Relaxation rate of a facilitated spin chain with a softened constraint

In equilibrium the sites of an infinite chain independently hold 0 or 1, with probabilities 2/3 and 1/3. Site i is redrawn at rate 1 if at least one of the sets {i − 1, i + 1} and {i − 1, i + 2, i + 3} holds only 1's, and at rate 1/10 otherwise. Bound the generator's gap Δ.

All bounds are rounded outwards (lower ones down, upper ones up). The percentage width comes from the printed bounds, as does the percentage after “at least”, which is rounded down.

Minus the generator is H = Σhᵢ, where hᵢ = g(1 − average over site i), and the rate g depends on the context, which is written with a dot for that site. Comparison with independent sites gives Δ ≥ 1/10.

On 2 free sites (in parentheses) between fixed ones, the nonzero blocks of H are
0(00,01,10,11)000 (and 2 more with this spectrum): [[2,−1,−1,0], [−2,3,0,−1], [−2,0,3,−1], [0,−2,−2,4]]/30, eigenvalues 0, 1/10 (×2), 1/5
0(00,01,10,11)011 (and 7 more with this spectrum): [[2,−1,−1,0], [−2,3,0,−1], [−2,0,12,−10], [0,−2,−20,22]]/30, characteristic polynomial x(10x − 1)(50x² − 60x + 7), eigenvalues 0, 1/10, (6 − √22)/10, (6 + √22)/10
1(00,01,10,11)011 (and 2 more with this spectrum): [[2,−1,−1,0], [−2,12,0,−10], [−2,0,12,−10], [0,−20,−20,40]]/30, characteristic polynomial x(5x − 2)(5x² − 9x + 1), eigenvalues 0, (9 − √61)/10, 2/5, (9 + √61)/10
1(00,01,10,11)110 (and 1 more with this spectrum): [[11,−1,−10,0], [−2,12,0,−10], [−20,0,30,−10], [0,−20,−20,40]]/30, characteristic polynomial x(x − 1)(10x² − 21x + 5), eigenvalues 0, (21 − √241)/20, 1, (21 + √241)/20

On 3 free sites, the slowest blocks of H are
0(000,001,010,011,100,101,110,111)000 (and 2 more with this spectrum): [[3,−1,−1,0,−1,0,0,0], [−2,4,0,−1,0,−1,0,0], [−2,0,4,−1,0,0,−1,0], [0,−2,−2,5,0,0,0,−1], [−2,0,0,0,4,−1,−1,0], [0,−2,0,0,−2,14,0,−10], [0,0,−2,0,−2,0,5,−1], [0,0,0,−2,0,−20,−2,24]]/30, characteristic polynomial x(10x − 1)²(5x − 1)²(250x³ − 375x² + 110x − 8), eigenvalues 0, 1/10 (×2), 0.113, 1/5 (×2), 0.249, …
0(000,001,010,011,100,101,110,111)011 (and 5 more with this spectrum): [[3,−1,−1,0,−1,0,0,0], [−2,4,0,−1,0,−1,0,0], [−2,0,13,−10,0,0,−1,0], [0,−2,−20,23,0,0,0,−1], [−2,0,0,0,4,−1,−1,0], [0,−2,0,0,−2,14,0,−10], [0,0,−2,0,−2,0,14,−10], [0,0,0,−2,0,−20,−20,42]]/30, eigenvalues 0, 1/10, 0.113, 0.145, 0.220, …

Upper bounds. A test function Σₓe^(ikx)uₓ gives Δ ≤ f/S, its Dirichlet form over its variance, per site. Below, [w] is 1 where the string w occurs and 0 elsewhere. For u = [00] at k = 0, f sums probability × rate × |change|² over one direction of each move that contributes: 0(1→0)0 4/27 × 1/15 × 4; 0(1→0)1 2/27 × 1/15 × 1; 1(1→0)00 4/81 × 1/15 × 1; 1(1→0)010 4/243 × 1/15 × 1; 1(1→0)011 2/243 × 2/3 × 1. S is the Fourier sum of the covariances at all distances, and both come from unrounded values. The best few distinct bounds from each length of string, with k the best multiple of π/2 or π/3 for each u:
u | mean | covariance at distance 0, 1, … | k | S | f | Δ ≤
[0] | 2/3 | 2/9 | 0 | 2/9 | 4/81 | 2/9
[00] | 4/9 | 20/81, 8/81 | 0 | 4/9 | 22/405 | 11/90
[01] | 2/9 | 14/81, −4/81 | π | 22/81 | 22/405 | 1/5
[000] | 8/27 | 152/729, 80/729, 32/729 | 0 | 376/729 | 236/3645 | 59/470
[001] | 4/27 | 92/729, −16/729, −16/729 | π/2 | 124/729 | 106/3645 | 53/310
[0000] | 16/81 | 1040/6561, 608/6561, 320/6561, 128/6561 | 0 | 3152/6561 | 448/6561 | 28/197
[00000] | 32/243 | 0.114, 0.0704, 0.0412, 0.0217, … | 0 | 0.398 | 0.0640 | 0.161
[000000] | 64/729 | 0.0801, 0.0508, 0.0313, 0.0183, … | 0 | 0.308 | 0.0558 | 0.182
Optimizing u on 2, 3, 7, 9 sites (2, 4, 64, 256 parameters, 0.7 s) gives Δ ≤ 0.1220, 0.1183, 0.1142, 0.1141 at k = 0.

Lower bounds. Let εₘ be the least nonzero level of m consecutive terms with the worst fixed boundary. Terms more than 3 apart commute, so their products are ≥ 0, and ‖h‖ ≤ 1. Squaring the block and adding its translates, as Knabe did, then gives Δ ≥ (mεₘ − 3²)/(m − 3), which no length below makes positive. More flexibly, a semidefinite program makes Σᵢⱼhᵢhⱼ/(m − |i − j|) − γΣhᵢ/m + Y⊗1 − 1⊗Y ≥ 0 on the block, where Y acts on the excited states of m − 1 terms, within each class of strings that they connect. Over all translates Y cancels and only distant products are missing, so H² ≥ γH and Δ ≥ γ.
m | largest matrix | εₘ ≥ | that boundary | unknowns in Y | γ | seconds
4 | 16 | 1/10 | 0…000 | 448 | 0.102 | 0.2
5 | 32 | 1/10 | 0…000 | 1920 | 0.1130 | 2
6 | 64 | 1/10 | 0…000 | – | not run | 0.02
7 | 128 | 0.099999 | 0…000 | – | not run | 0.2
8 | 256 | 0.099999 | 0…000 | – | not run | 0.7

What mattered at m = 5. Each version of that inequality is limited by a worst block state (uncertified), whose products at distance 0, 1, … add up to about the best γ, in units of its energy. With Y = 0 it has 50, 33, 5, 12, <1% of its energy on successive terms (averaged over degenerate states), whereas Y forces equal shares.
version | % of its energy in the leading contexts | products by distance | γ
Y = 0 | 1·011: 29, 1·010: 15, 1·000: 10, 0·100: 9, the rest: 37 | 0.421, −0.018, 0.048, −0.506, 0.0001 | none
no products beyond distance 3 | 0·000: 30, 0·001: 16, 0·010: 15, 0·100: 8, the rest: 31 | 0.140, −0.009, 0.002, −0.022 | 0.1102
full | 0·000: 31, 0·001: 18, 0·010: 16, 0·100: 8, the rest: 27 | 0.126, −0.003, −0.0002, −0.012, 0.002 | 0.1130

So 0.1130 ≤ Δ ≤ 0.1141, a width of 0.96% of the upper bound. The level ε₈ ≤ 0.100001, with 57, ≈0, ≈0, ≈0, ≈0, ≈0, ≈0, 43% of its energy on successive terms (averaged over its degenerate states), lies at least 11% below Δ: the ends put it inside the bulk gap.